Bounds from closed walks for the mass-imbalanced Hubbard model on a two-dimensional net with four-rings, 8-rings and five sites per cell at n = 1

Spin-½ electrons move on an infinite two-dimensional lattice with sites A, B, C, D and E in each cell. Each cell's bonds, with the far end's cell offset in brackets, are of three types:
  α: A–B, A–C, B–E, C–E
  β: A–D, D–E
  γ: B–C(1,0), C–B(0,1)
Coordination numbers are 3 for A and E, 4 for B and C, and 2 for D.

  H = Σ_bonds [−t↑ T↑_ij − t↓ T↓_ij] + Σ_sites U d_i,

with T↑_ij = c†_i↑ c_j↑ + h.c., T↓_ij = c†_i↓ c_j↓ + h.c., n_i = n_i↑ + n_i↓ and d_i = n_i↑ n_i↓. Here t↑ = 1, t↓ = 0.6 and U = 5. There is n = 1 electron per site, with any magnetization, and e is the ground-state energy per site. What do closed walks prove about e and ⟨d⟩?

Bounds are rounded outwards (lower ones down, upper ones up). Gaps come from the printed bounds, as does the percentage after “at least”, which is rounded down.

The Langer–Mattis bound. The lattice is bipartite, so averaging over particle–hole conjugation makes every ⟨n_iσ⟩ = ½. Then b_iσ = (2n_i,−σ − 1)c_iσ has {b, b†} = 1 and ⟨{c, b†}⟩ = 0, so c and b obey Pauli's principle as two orbitals would. Since d = (c†b + b†c)/4 + n_σ/2, H is quadratic in them apart from U/4 per site, and a level ε of the spin-up hopping matrix gives the block [[ε, 25/32], [25/32, 0]] for spin up and 0.6 times that for spin down, with U shared in the ratio of the hoppings. Filling the negative levels gives
  e ≥ 1.25 − avg √(0.64ε² + 1.5625),
where avg is the mean over that matrix's spectrum. The Fermi sea of the mean hopping in a staggered magnetic field ±Δ has ⟨d_i⟩ = ¼ − m_i², m_i being its staggered shift of ⟨n_i↑⟩. With |U|m² ≥ 2Δm − Δ²/|U|,
  e ≤ 1.25 + Δ²/5 − avg √(0.64ε² + Δ²).

At wave vector k the levels solve ε⁵ − (8 + 2 cos(k₁ + k₂))ε³ + (4 cos k₁ + 4 cos k₂)ε² + (4 + 4 cos(k₁ + k₂))ε = 0. Let w count the walks of j steps to each site. Then Σw², averaged over the start, is M_2j = avg ε^2j.
  From A (and likewise E), by j:
    1: 1 on B, C, D. Σw² = 3.
    2: 3 on A, E; 1 on B(−1,0), C(0,−1), B(0,1), C(1,0). Σw² = 22.
    3: 8 on B, C; 6 on D; 1 on B(−1,−1), C(−1,−1), A(−1,0), E(−1,0), A(0,−1), E(0,−1), A(0,1), E(0,1), A(1,0), E(1,0), B(1,1), C(1,1). Σw² = 176.
    4: 22 on A, E; 11 on B(−1,0), C(0,−1), B(0,1), C(1,0); 2 on A(−1,−1), E(−1,−1), C(−1,0), D(−1,0), B(0,−1), D(0,−1), C(0,1), D(0,1), B(1,0), D(1,0), A(1,1), E(1,1); 1 on B(−2,−1), C(−1,−2), B(1,2), C(2,1). Σw² = 1504.
    5: 66 on B, C; 44 on D; 16 on 4 sites; 15 on 8 sites; 4 on 4 sites; 2 on 4 sites; 1 on 12 sites. Σw² = 13564.
  From B (and likewise C), by j:
    1: 1 on C(0,−1), A, E, C(1,0). Σw² = 4.
    2: 4 on B; 2 on C, D; 1 on B(−1,−1), A(0,−1), E(0,−1), A(1,0), E(1,0), B(1,1). Σw² = 30.
    3: 8 on A, E; 7 on C(0,−1), C(1,0); 2 on B(−1,0), B(0,−1), D(0,−1), B(0,1), B(1,0), D(1,0); 1 on C(−1,−2), A(−1,−1), E(−1,−1), A(1,1), E(1,1), C(2,1). Σw² = 256.
    4: 30 on B; 20 on C; 16 on D; 11 on 4 sites; 10 on B(−1,−1), B(1,1); 4 on 3 sites; 2 on 8 sites; 1 on 6 sites. Σw² = 2326.
    5: 66 on A, E; 62 on C(0,−1), C(1,0); 28 on 4 sites; 22 on D(0,−1), D(1,0); 16 on 4 sites; 13 on C(−1,−2), C(2,1); 4 on 10 sites; 2 on 6 sites; 1 on 6 sites. Σw² = 22056.
  From D, by j:
    1: 1 on A, E. Σw² = 2.
    2: 2 on B, C, D. Σw² = 12.
    3: 6 on A, E; 2 on B(−1,0), C(0,−1), B(0,1), C(1,0). Σw² = 88.
    4: 16 on B, C; 12 on D; 2 on B(−1,−1), C(−1,−1), A(−1,0), E(−1,0), A(0,−1), E(0,−1), A(0,1), E(0,1), A(1,0), E(1,0), B(1,1), C(1,1). Σw² = 704.
    5: 44 on A, E; 22 on B(−1,0), C(0,−1), B(0,1), C(1,0); 4 on A(−1,−1), E(−1,−1), C(−1,0), D(−1,0), B(0,−1), D(0,−1), C(0,1), D(0,1), B(1,0), D(1,0), A(1,1), E(1,1); 2 on B(−2,−1), C(−1,−2), B(1,2), C(2,1). Σw² = 6016.
    6: 132 on B, C; 88 on D; 32 on 4 sites; 30 on 8 sites; 8 on 4 sites; 4 on 4 sites; 2 on 12 sites. Σw² = 54256.
Carried on to j = 6, this gives M_2 = (2 × 3 + 2 × 4 + 2)/5 = 3.2, M_4 = (2 × 22 + 2 × 30 + 12)/5 = 23.2, M_6 = (2 × 176 + 2 × 256 + 88)/5 = 190.4, M_8 = (2 × 1504 + 2 × 2326 + 704)/5 = 1672.8, M_10 = 15451.2 and M_12 = 148312.

In x = ε², the square root has negative even derivatives and positive odd ones. So Gauss's quadrature overestimates its mean, and Radau's, with an extra node at x = 0, underestimates it.
  One Gauss node, at M_2: e ≥ 1.25 − √(0.64 × 3.2 + 1.5625) ≥ −0.6502.
  One Radau node, at M_4/M_2 = 7.25 with weight M_2²/M_4 = 64/145, and Δ = 2.2: 1.25 + 0.968 − (81/145) × 2.2 − (64/145)√(0.64 × 7.25 + 4.84) gives e ≤ −0.3699.
More nodes are zeros of the orthogonal polynomials P_(j+1) = εP_j − a_j P_(j−1), with a_j = 3.2, 4.05, 185/108, 4204/999, 112866/38887, ≈2.3935. Numbers marked ≈ are rounded from exact fractions, which the later steps use. An equation with ≈ has rounded coefficients, and the nodes solve the exact one. Each sum is of weight × square root, and its bound is certified from unrounded values.
  Gauss, to M_6: 27x² − 242x + 148 = 0 at 0.66020 and 8.30276; 0.66768 × 1.40891 + 0.33232 × 2.62226 ≈ 1.81213, so e ≥ −0.5622.
  Radau, to M_8, Δ = 2.2: 111x² − 1462x + 3995 = 0 at 3.86916 and 9.30201; 0.47354 × 2.20000 + 0.31238 × 2.70486 + 0.21408 × 3.28531 ≈ 2.59005, so e ≤ −0.3720.
  Gauss, to M_10: 9459x³ − 152040x² + 586507x − 150488 = 0 at 0.27599, 5.72032 and 10.07727; 0.56769 × 1.31876 + 0.30139 × 2.28550 + 0.13092 × 2.83054 ≈ 1.80805, so e ≥ −0.5581.
  Radau, to M_12, Δ = 2.2: x³ − 18.467x² + 93.53x − 102.05 ≈ 0 at 1.49852, 6.51436 and 10.45416; 0.39972 × 2.20000 + 0.21775 × 2.40812 + 0.28564 × 3.00153 + 0.09689 × 3.39568 ≈ 2.59012, so e ≤ −0.3721.
Walks of 16, 24 or 32 steps give −0.5578 ≤ e ≤ −0.3721, in <0.1 s. By Radau's rule the lower formula is at most −0.5577.

Anderson's bound instead spreads one cell of H − μN over equivalent terms of an operator h on the sites A00 B00 C00 D00 E00 B01, numbered from 1, and takes its lowest level over all particle numbers. Sites are named by position, so B10 is site B of cell (1,0). The best weights, at μ = 2.5, round to
  h = −0.55(T↓_12 + T↓_25)/2 − 1.85(T↓_13 + T↓_35)/2 − 1.2(T↓_14 + T↓_45)/2 − 1.2 T↓_36 − 0.89(T↑_12 + T↑_25)/2 − 3.11(T↑_13 + T↑_35)/2 − 2(T↑_14 + T↑_45)/2 − 2 T↑_36 + 10(d_1 + d_5)/2 − 0.23 d_2 + 8.96 d_3 + 1.27 d_6 + 5 d_4 − 5(n_1 + n_5)/2 + 0.11 n_2 − 4.48 n_3 − 0.63 n_6 − 2.5 n_4.
With 0, 1, 2, … electrons the lowest levels are about 0.00, −6.54, −10.22, −12.80, −14.59, −15.596, −15.600, −15.605, −14.59, −12.80, −10.22, −6.54, 0.00. The proved minimum gives e ≥ [−15.6048 + 2.5 × 5]/5 ≥ −0.6210. A separate certificate, not shown, has less rounded coefficients, and its own minimum over all particle numbers gives −0.6200.
Below, U varies, and the best bounds' gap is relative to |upper bound|.
U | Langer–Mattis | cluster | upper bound | gap
1.25 | −0.8877 | −1.0793 | −0.8089 | 9.7%
2.5 | −0.7475 | −0.8864 | −0.6043 | 24%
5 | −0.5578 | −0.6200 | −0.3721 | 50%
10 | −0.3546 | −0.3573 | −0.1996 | 78%
20 | −0.1962 | −0.1843 | −0.1017 | 81%
The cluster is better at U = 20. At large U the two formulas tend to −4.096/|U| and −2.048/|U|.

At U = 5, a matrix-product state of bond dimension 120 on independent strips improves the upper bound to −0.4062, so at least 18% of the gap between the two 32-step bounds lies on the upper side. Thus −0.5578 ≤ e ≤ −0.4062. The lower bound comes from walks of 32 steps, by a separate certificate that is not shown. Since e is concave in U with slope ⟨d⟩, the chord to U = 20 gives ⟨d⟩ ≥ (−0.1843 + 0.4062)/15 ≥ 0.014, and that to U = 1.25 gives ⟨d⟩ ≤ (−0.4062 + 0.8877)/3.75 ≤ 0.129. Uncertified, the lower formula's slope is 0.060, and the best trial state has 0.058.